Two-sided bounds for a Dirac particle in the Yukawa potential

In the continuum in three dimensions (ħ = c = 1, unit mass), the radial Dirac equations are G′ + κG/r = (1 + E − V)F and F′ − κF/r = (1 − E + V)G, with V = −0.8e^(−0.06r)/r. The less singular solution is taken at r = 0. Bound the lowest level above −1 for κ = −1 (1s1/2), κ = −2 (2p3/2) and κ = 1 (2p1/2). Errors are relative to the binding energy 1 − E.

Bounds are rounded outwards (lower ones down, upper ones up). Errors come from the printed numbers.

Eliminating F shows that Q = ∫[(G′ + κG/r)²/(1 + E − V) + (1 − E + V)G²] dr vanishes on an eigenfunction. Its denominator is positive for E > −1, as V ≤ 0. Completing the square with any guess y(r) for −F/G gives Q ≥ ∫(1 + y²)(L − E)G² dr, where L = V + (1 − y² + y′ − 2κy/r)/(1 + y²). So E ≥ inf L. Since Q falls as E rises, any G with Q < 0 at a trial energy under 1 puts a level below it (Talman's minimax). Averages are taken in G². From a simple start, and with coefficients from convex optimization, each step adds the term that does best and can be rounded and proved in interval arithmetic, with near ties going to the shorter formula. A few of the others, picked by rank, are compared with it, using unrounded and uncertified optima. The tables give L at a few radii, the lower bound's error, and the time to round and prove it. Errors are measured from the middle of a validated node count's interval.

Take κ = −1 (1s1/2). As V ≥ −0.8/r, E ≥ √(1 − 0.8²) ≥ 0.600 (13%).
1. With y = 0.5, L = V + (0.75 + 1/r)/1.25 ≥ 0.6, tightest at r = ∞.
2. Adding 1/(5 + r) removes 92% of the error. That gain would be 99% as large with e^(−0.2r) and 23% with r/√(0.04 + r²). With y = 7/15 + 0.19/(5 + r), y′ + 2y/r = 14/(15r) + 0.19(10 + r)/(r(5 + r)²) and L ≥ 0.6423, tightest at r ≈ 0.71 and ∞.
3. Adding r e^(−0.2r) removes 98% of the error. That gain would be 93% as large with r/(25 + r²) and 36% with r/(0.04 + r²). With y = 0.4637 + 0.1817/(5 + r) + 0.006r e^(−0.2r), y′ + 2y/r = 0.9274/r + 0.1817(10 + r)/(r(5 + r)²) + 0.0012(15 − r)e^(−0.2r) and L ≥ 0.646018, tightest at r ≈ 1.7.
4. Adding r/√(4 + r²) removes 39% of the error. That gain would be 36% as large with r/(4 + r²) and 5.5% with r/(0.05 + r). With y = 0.466 + 0.1701/(5 + r) + 0.007r e^(−0.2r) − 0.00261r/√(4 + r²), y′ + 2y/r = 0.932/r + 0.1701(10 + r)/(r(5 + r)²) + 0.0014(15 − r)e^(−0.2r) − 0.00522(6 + r²)/(4 + r²)^(3/2) and L ≥ 0.646047, tightest at r ≈ 0.52 and 2.4.
A node count gives 0.64609241 < E < 0.64609242.
step | L(0.1) | L(0.5) | L(1.2) | L(2.3) | L(4) | error | time
1 | 0.648 | 0.647 | 0.646 | 0.645 | 0.643 | 13% | 10 ms
2 | 0.6744 | 0.6430 | 0.6436 | 0.6482 | 0.6534 | 1.1% | 0.1 s
3 | 0.646176 | 0.646038 | 0.646036 | 0.646062 | 0.646828 | 0.021% | 0.2 s
4 | 0.646204 | 0.646050 | 0.646083 | 0.646049 | 0.646432 | 0.013% | 0.3 s
G = r e^(−1.1r) has ⟨V⟩ = −10648/12769 ≈ −0.83389 and ⟨1.1²/(1.676 − V)⟩ ≈ 0.50981, whose sum is below −0.324, so E ≤ 0.676 (8.5%). G = r^0.6 e^(−0.797r) has ⟨V⟩ ≈ −1.0165773573 and ⟨(0.4/r + 0.797)²/(1.646093 − V)⟩ ≈ 0.6626699931, whose sum is below −0.353907, so E ≤ 0.646093 (0.00017%). The Schrödinger equation gives about 0.7254, rest mass included, which these bounds exclude even without the node count.

Take κ = −2 (2p3/2). As V ≥ −0.8/r, E ≥ √(1 − (0.8/2)²) ≥ 0.9165 (94%).
1. With y = 0.21, L = V + (0.9559 + 0.84/r)/1.0441 ≥ 0.9155, tightest at r = ∞.
2. Adding 1/(20 + r) removes 98% of the error. That gain would be 99% as large with e^(−0.05r). With y = 0.1486 + 1.3/(20 + r), y′ + 4y/r = 0.5944/r + 1.3(80 + 3r)/(r(20 + r)²) and L ≥ 0.95628, tightest at r ≈ 4.1 and 170.
3. Adding e^(−0.1r) removes 97% of the error. That gain would be 99% as large with r e^(−0.05r). With y = 0.12 + 2.784/(20 + r) − 0.05004e^(−0.1r), y′ + 4y/r = 0.48/r + 2.784(80 + 3r)/(r(20 + r)²) + 0.005004(r − 40)e^(−0.1r)/r and L ≥ 0.956982, tightest at r ≈ 3.1 and 8.8.
A node count gives 0.95700376 < E < 0.95700377.
step | L(1) | L(3.3) | L(5.7) | L(9.1) | L(10) | error | time
1 | 0.9666 | 0.9604 | 0.9570 | 0.9530 | 0.9521 | 97% | 20 ms
2 | 0.96519 | 0.95644 | 0.95653 | 0.95747 | 0.95769 | 1.7% | 0.1 s
3 | 0.957488 | 0.956983 | 0.956997 | 0.956984 | 0.956989 | 0.051% | 0.2 s
G = r² e^(−0.41r) has ⟨V⟩ ≈ −0.1236427 and ⟨0.41²/(1.95728 − V)⟩ ≈ 0.0809223, whose sum is below −0.04272, so E ≤ 0.95728 (0.64%). G = r^1.79 e^(−0.372r) has ⟨V⟩ ≈ −0.125948892 and ⟨(0.21/r + 0.372)²/(1.957011 − V)⟩ ≈ 0.082959844, whose sum is below −0.042989, so E ≤ 0.957011 (0.017%).

Take κ = 1 (2p1/2).
1. With y = 0.17 − 1.08/(0.5 + r), y′ − 2y/r = −0.34/r + 4.32(1 + 3r)/(r(1 + 2r)²) and L ≥ 0.9165, tightest at r ≈ 2.8.
2. Adding e^(−0.5r) removes 84% of the error. That gain would be 88% as large with r e^(−r). With y = 0.165 − 0.94/(0.5 + r) − 0.28e^(−0.5r), y′ − 2y/r = −0.33/r + 3.76(1 + 3r)/(r(1 + 2r)²) + 0.14(4 + r)e^(−0.5r)/r and L ≥ 0.9337, tightest at r ≈ 1.5 and 5.4.
3. Adding e^(−5r) removes 72% of the error. That gain would be 87% as large with r/(0.25 + r²). With y = 0.1791 − 1.1/(0.5 + r) − 0.167e^(−0.5r) + 0.188e^(−5r), y′ − 2y/r = −0.3582/r + 4.4(1 + 3r)/(r(1 + 2r)²) + 0.0835(4 + r)e^(−0.5r)/r − 0.188(2/r + 5)e^(−5r) and L ≥ 0.93599, tightest at r ≈ 0.45, 1.6 and 4.5.
A node count gives 0.936900 < E < 0.936901.
step | L(0.5) | L(2) | L(4) | L(6.8) | L(10) | error | time
1 | 1.1232 | 0.9236 | 0.9208 | 0.9346 | 0.9435 | 32% | 0.1 s
2 | 0.9824 | 0.9353 | 0.9349 | 0.9347 | 0.9401 | 5.1% | 0.2 s
3 | 0.93613 | 0.93621 | 0.93608 | 0.93743 | 0.94135 | 1.4% | 0.4 s
G = r² e^(−0.54r) has ⟨V⟩ ≈ −0.173992 and ⟨(3/r − 0.54)²/(1.9441 − V)⟩ ≈ 0.118027, whose sum is below −0.0559, so E ≤ 0.9441 (11%). G = r^1.12 e^(−0.35r) has ⟨V⟩ ≈ −0.2079396 and ⟨(2.12/r − 0.35)²/(1.9375 − V)⟩ ≈ 0.1454320, whose sum is below −0.0625, so E ≤ 0.9375 (0.95%).

Without the node counts, the best bounds above put E(−2) − E(−1) between 0.310889 and 0.310964, and E(1) − E(−2) between −0.0211 and −0.0194, which fixes the sign of this spin–orbit splitting.